Local energies for hard-core bosons on a graph of five sites and six bonds

The bonds ⟨ij⟩ are 1–2, 1–3, 2–3, 2–4, 3–4, 4–5. N bosons, at most one to a site, have H = Σ [V nᵢnⱼ − t(bᵢ†bⱼ + bⱼ†bᵢ)]. Enclose the lowest eigenvalue E₀ for
  (a) N = 3; t = 1; V = −2
  (b) N = 3; t = 1 on 4–5 and 3 elsewhere; V = 8 on 2–3 and 3 elsewhere
  (c) N = 3; t = 1; V = 8

Bounds are rounded outwards (lower ones down, upper ones up). Percentages come from the rounded numbers as printed.

(a) No off-diagonal element is positive, so by Perron–Frobenius some ground state is nonnegative and has every symmetry. Up to the site permutation (2 3), the amplitudes (with their weights) are ψ₁ on 11100 (1), ψ₂ on 11010 (2), ψ₃ on 11001 (2), ψ₄ on 10011 (1), ψ₅ on 01110 (1), ψ₆ on 01101 (1), ψ₇ on 01011 (2). The weight w counts the configurations that share an amplitude. H is symmetric for the squared norm Σ wψ², and ⟨H⟩ = Σ wψ(Hψ)/Σ wψ². On the amplitudes, H acts as
  (Hψ)₁ = −6ψ₁ − 2ψ₂
  (Hψ)₂ = −ψ₁ − 5ψ₂ − ψ₃ − ψ₅
  (Hψ)₃ = −ψ₂ − 3ψ₃ − ψ₄ − ψ₆
  (Hψ)₄ = −2ψ₃ − 2ψ₄ − 2ψ₇
  (Hψ)₅ = −2ψ₂ − 6ψ₅ − ψ₆
  (Hψ)₆ = −2ψ₃ − ψ₅ − 2ψ₆ − 2ψ₇
  (Hψ)₇ = −ψ₄ − ψ₆ − 5ψ₇
The row sums are −8, −8, −6, −6, −9, −7, −7, so E₀ ≥ −9 (Gershgorin).

For any positive ψ, the lowest level is a weighted average of the entry-by-entry ratios Hψ/ψ, as the overlap of ψ with that nonnegative ground state shows. So the least ratio is a lower bound (Barta), while ⟨H⟩ is an upper bound. ψ = (2, 2, 1, 1, 3, 2, 1) gives Hψ = (−16, −16, −8, −6, −24, −11, −8), with ratios −8, −8, −8, −6, −8, −5.5, −8. The least gives E₀ ≥ −8, and ⟨H⟩ = (−32 − 64 − 16 − 6 − 72 − 22 − 16)/(4 + 8 + 2 + 1 + 9 + 4 + 2) = −38/5 = −7.6.

ψ = (12, 11, 4, 3, 15, 5, 3) gives Hψ = (−94, −86, −31, −20, −117, −39, −23), with ratios of about −7.83, −7.82, −7.75, −6.67, −7.8, −7.8, −7.67. The least gives E₀ ≥ −47/6 ≥ −7.8334, and ⟨H⟩ = (−1128 − 1892 − 248 − 60 − 1755 − 195 − 138)/(144 + 242 + 32 + 9 + 225 + 25 + 18) = −5416/695 ≤ −7.7928.

ψ = (51, 46, 16, 10, 62, 20, 11) gives Hψ = (−398, −359, −124, −74, −484, −156, −85), with ratios of about −7.80, −7.80, −7.75, −7.4, −7.81, −7.8, −7.73. The least gives E₀ ≥ −242/31 ≥ −7.8065, and ⟨H⟩ = (−20298 − 33028 − 3968 − 740 − 30008 − 3120 − 1870)/(2601 + 4232 + 512 + 100 + 3844 + 400 + 242) ≤ −7.7975.

Hence −7.8065 ≤ E₀ ≤ −7.7975, a gap of 0.50% of the trial energy's depth below the best unsymmetrized configuration (at −6). Numerically (uncertified) E₀ ≈ −7.79807, so the lower bound has 94% of the slack.

(b) Now
  (Hψ)₁ = 14ψ₁ − 6ψ₂
  (Hψ)₂ = −3ψ₁ + 3ψ₂ − ψ₃ − 3ψ₅
  (Hψ)₃ = −ψ₂ − 3ψ₄ − 3ψ₆
  (Hψ)₄ = −6ψ₃ + 3ψ₄ − 6ψ₇
  (Hψ)₅ = −6ψ₂ + 14ψ₅ − ψ₆
  (Hψ)₆ = −6ψ₃ − ψ₅ + 8ψ₆ − 6ψ₇
  (Hψ)₇ = −3ψ₄ − 3ψ₆ + 3ψ₇
The row sums are 8, −4, −7, −9, 7, −5, −3, so E₀ ≥ −9.

ψ = (1, 2, 5, 6, 1, 4, 4) gives Hψ = (2, −5, −32, −36, −2, −23, −18), with ratios 2, −2.5, −6.4, −6, −2, −5.75, −4.5. The least gives E₀ ≥ −32/5 = −6.4, and ⟨H⟩ = (2 − 20 − 320 − 216 − 2 − 92 − 144)/(1 + 8 + 50 + 36 + 1 + 16 + 32) = −11/2 = −5.5.

ψ = (1, 3, 15, 17, 2, 11, 10) gives Hψ = (−4, −15, −87, −99, −1, −64, −54), with ratios of about −4, −5, −5.8, −5.82, −0.5, −5.82, −5.4. The least gives E₀ ≥ −99/17 ≥ −5.8236, and ⟨H⟩ = (−4 − 90 − 2610 − 1683 − 2 − 704 − 1080)/(1 + 18 + 450 + 289 + 4 + 121 + 200) = −6173/1083 ≤ −5.6999.

ψ = (4, 13, 80, 90, 7, 58, 51) gives Hψ = (−22, −74, −457, −516, −38, −329, −291), with ratios of about −5.5, −5.69, −5.71, −5.73, −5.43, −5.67, −5.71. The least gives E₀ ≥ −86/15 ≥ −5.7334, and ⟨H⟩ = (−88 − 1924 − 73120 − 46440 − 266 − 19082 − 29682)/(16 + 338 + 12800 + 8100 + 49 + 3364 + 5202) ≤ −5.7116.

Hence −5.7334 ≤ E₀ ≤ −5.7116, a gap of 0.25% of the trial energy's depth below the best unsymmetrized configuration (at 3). Numerically E₀ ≈ −5.7117, so the lower bound has over 99% of the slack.

(c) Now
  (Hψ)₁ = 24ψ₁ − 2ψ₂
  (Hψ)₂ = −ψ₁ + 15ψ₂ − ψ₃ − ψ₅
  (Hψ)₃ = −ψ₂ + 7ψ₃ − ψ₄ − ψ₆
  (Hψ)₄ = −2ψ₃ + 8ψ₄ − 2ψ₇
  (Hψ)₅ = −2ψ₂ + 24ψ₅ − ψ₆
  (Hψ)₆ = −2ψ₃ − ψ₅ + 8ψ₆ − 2ψ₇
  (Hψ)₇ = −ψ₄ − ψ₆ + 15ψ₇
The row sums are 22, 12, 4, 4, 21, 3, 13, so E₀ ≥ 3.

ψ = (1, 1, 5, 4, 1, 5, 1) gives Hψ = (22, 8, 25, 20, 17, 27, 6), with ratios 22, 8, 5, 5, 17, 5.4, 6. The least gives E₀ ≥ 5, and ⟨H⟩ = (22 + 16 + 250 + 80 + 17 + 135 + 12)/(1 + 2 + 50 + 16 + 1 + 25 + 2) = 532/97 ≤ 5.4846.

ψ = (1, 2, 15, 13, 1, 13, 3) gives Hψ = (20, 13, 77, 68, 7, 67, 19), with ratios of about 20, 6.5, 5.13, 5.23, 7, 5.15, 6.33. The least gives E₀ ≥ 77/15 ≥ 5.1333, and ⟨H⟩ = (20 + 52 + 2310 + 884 + 7 + 871 + 114)/(1 + 8 + 450 + 169 + 1 + 169 + 18) = 2129/408 ≤ 5.2182.

ψ = (1, 9, 80, 67, 5, 69, 14) gives Hψ = (6, 49, 415, 348, 33, 359, 74), with ratios of about 6, 5.44, 5.19, 5.19, 6.6, 5.20, 5.29. The least gives E₀ ≥ 83/16 = 5.1875, and ⟨H⟩ = (6 + 882 + 66400 + 23316 + 165 + 24771 + 2072)/(1 + 162 + 12800 + 4489 + 25 + 4761 + 392) ≤ 5.1972.

Hence 5.1875 ≤ E₀ ≤ 5.1972, a gap of 0.35% of the trial energy's depth below the best unsymmetrized configuration (at 8). Numerically E₀ ≈ 5.19696, so the lower bound has 98% of the slack.